Classical spins with compass terms on the square bilayer, with J₁, K₁, J₁′ and J₂

The infinite square bilayer consists of the integer points (x, y, z) with z = 0 or 1, with metric R² = x² + y² + z². Each site has a classical unit vector S in three dimensions, and each pair of class 1 has the energy J₁ S·S′ + K₁(n·S)(n·S′), each pair of class 1′ has the energy J₁′ S·S′ and each pair of class 2 has the energy J₂ S·S′. For the separation (x, y, z) from S to S′, n is the shortest integer vector along it.

class | R² | example | pairs per site
1 | 1 | (0,0,0) to (1,0,0), Δz = 0 | 2
1′ | 1 | (0,0,0) to (0,0,1), Δz = ±1 | 1/2
2 | 2 | (0,0,0) to (1,0,1), Δz = ±1 | 2

Bound the ground-state energy per site, E₀, for (J₁, K₁, J₁′, J₂) = (1, −5, 1, 1), (2, −6, 2, −1), (5, −2, 2, −2) and (−6, −1, −3, 1).

Lower bounds given as decimals are rounded down. Gaps come from the printed bounds.

The Luttinger–Tisza method relaxes |S| = 1 on every site to ⟨|S|²⟩ = 1 on average. The energy is then a quadratic form in Fourier modes, so E₀ ≥ min λ(k), where λ is the lowest eigenvalue of Λ = ½ Σ M e^(ik·r), summed over the separations r from one sublattice to another, with M the matrix of a bond S·MS′. Here k·r = ux + vy, and the sublattices are those of (0,0,0) and (0,0,1). The nonzero upper entries are
Λ(1x,1x) = Λ(2x,2x) = J₁(cos u + cos v) + K₁ cos u
Λ(1x,2x) = Λ(1y,2y) = Λ(1z,2z) = (1/2)J₁′ + J₂(cos u + cos v)
Λ(1y,1y) = Λ(2y,2y) = J₁(cos u + cos v) + K₁ cos v
Λ(1z,1z) = Λ(2z,2z) = J₁(cos u + cos v)

Symmetric points of the zone, with some exact eigenvalues, are:
k₁ = (0°, 0°): (4J₁ − J₁′ − 4J₂)/2, (4J₁ + 2K₁ − J₁′ − 4J₂)/2 (×2), (4J₁ + J₁′ + 4J₂)/2, (4J₁ + 2K₁ + J₁′ + 4J₂)/2 (×2)
k₂ = (180°, 0°): (−2K₁ − J₁′)/2, −J₁′/2, (J₁′ − 2K₁)/2, (2K₁ − J₁′)/2, J₁′/2, (2K₁ + J₁′)/2
k₃ = (180°, 180°): (J₁′ − 4J₁ − 2K₁ − 4J₂)/2 (×2), (J₁′ − 4J₁ − 4J₂)/2, (4J₂ − 4J₁ − 2K₁ − J₁′)/2 (×2), (4J₂ − 4J₁ − J₁′)/2

For (1, −5, 1, 1), the largest singular value of M is 4 in class 1, 1 in class 1′ and 1 in class 2, so term by term E₀ ≥ −2·4 − (1/2)·1 − 2·1 = −21/2.
In floating point, λ = −11/2, −11/2, −7/2 at the symmetric points. The least found is −11/2, at k₁ and k₂. A grid of N steps along each reciprocal period misses at most B(2π/N)²/8, where B sums bounds on Λ's second derivatives in those phases. With B = 10, the grids N = 8, 64, 8192 (refined only where needed, in interval arithmetic) each have the least λ = −11/2, and so prove E₀ ≥ −6.28, −5.513, −5.5001, in 6 s.
Collinear spins with periods (1,0,0), (0,1,0), pointing along [1,0,0] at (0,0,0); [−1,0,0] at (0,0,1), have energies per site, coupling by coupling, of (2, −5, −1/2, −2) and E = −11/2. So −5.5001 ≤ E₀ ≤ −11/2. Relative to the size of the upper bound, the gaps were 91% (terms) and 0.0018% (Luttinger–Tisza, all from the grid and rounding).

For (2, −6, 2, −1), the largest singular value of M is 4 in class 1, 2 in class 1′ and 1 in class 2, so term by term E₀ ≥ −2·4 − (1/2)·2 − 2·1 = −11.
Here λ = −3, −7, −7 at the symmetric points. The least found is −7, at k₂ and k₃. With B = 10, the grids N = 8, 64, 8192 each have the least λ = −7, and so prove E₀ ≥ −7.78, −7.013, −7.0001.
Collinear spins with periods (1,1,0), (1,−1,0), pointing along [0,0,1] at (0,0,0), (1,0,1); [0,0,−1] at (1,0,0), (0,0,1), have energies (−4, 0, −1, −2) and E = −7. So −7.0001 ≤ E₀ ≤ −7. The gaps were 57% (terms) and 0.0014% (Luttinger–Tisza, all from the grid and rounding).

For (5, −2, 2, −2), the largest singular value of M is 5 in class 1, 2 in class 1′ and 2 in class 2, so term by term E₀ ≥ −2·5 − (1/2)·2 − 2·2 = −15.
Here λ = 5, −3, −15 at the symmetric points. The least found is −15, at k₃.
Collinear spins with periods (1,1,0), (1,−1,0), pointing along [0,0,−1] at (0,0,0), (1,0,1); [0,0,1] at (1,0,0), (0,0,1), have energies (−10, 0, −1, −4) and E = −15. So E₀ = −15.

For (−6, −1, −3, 1), the largest singular value of M is 7 in class 1, 3 in class 1′ and 1 in class 2, so term by term E₀ ≥ −2·7 − (1/2)·3 − 2·1 = −35/2.
Here λ = −27/2, −5/2, 17/2 at the symmetric points. The least found is −27/2, at k₁. With B = 16, the grids N = 8, 64, 8192 each have the least λ = −27/2, and so prove E₀ ≥ −14.8, −13.520, −13.5001.
Collinear spins with periods (1,0,0), (0,1,0), pointing along [0,−1,0] at (0,0,0); [0,1,0] at (0,0,1), have energies (−12, −1, 3/2, −2) and E = −27/2. So −13.5001 ≤ E₀ ≤ −27/2. The gaps were 30% (terms) and 0.00074% (Luttinger–Tisza, all from the grid and rounding).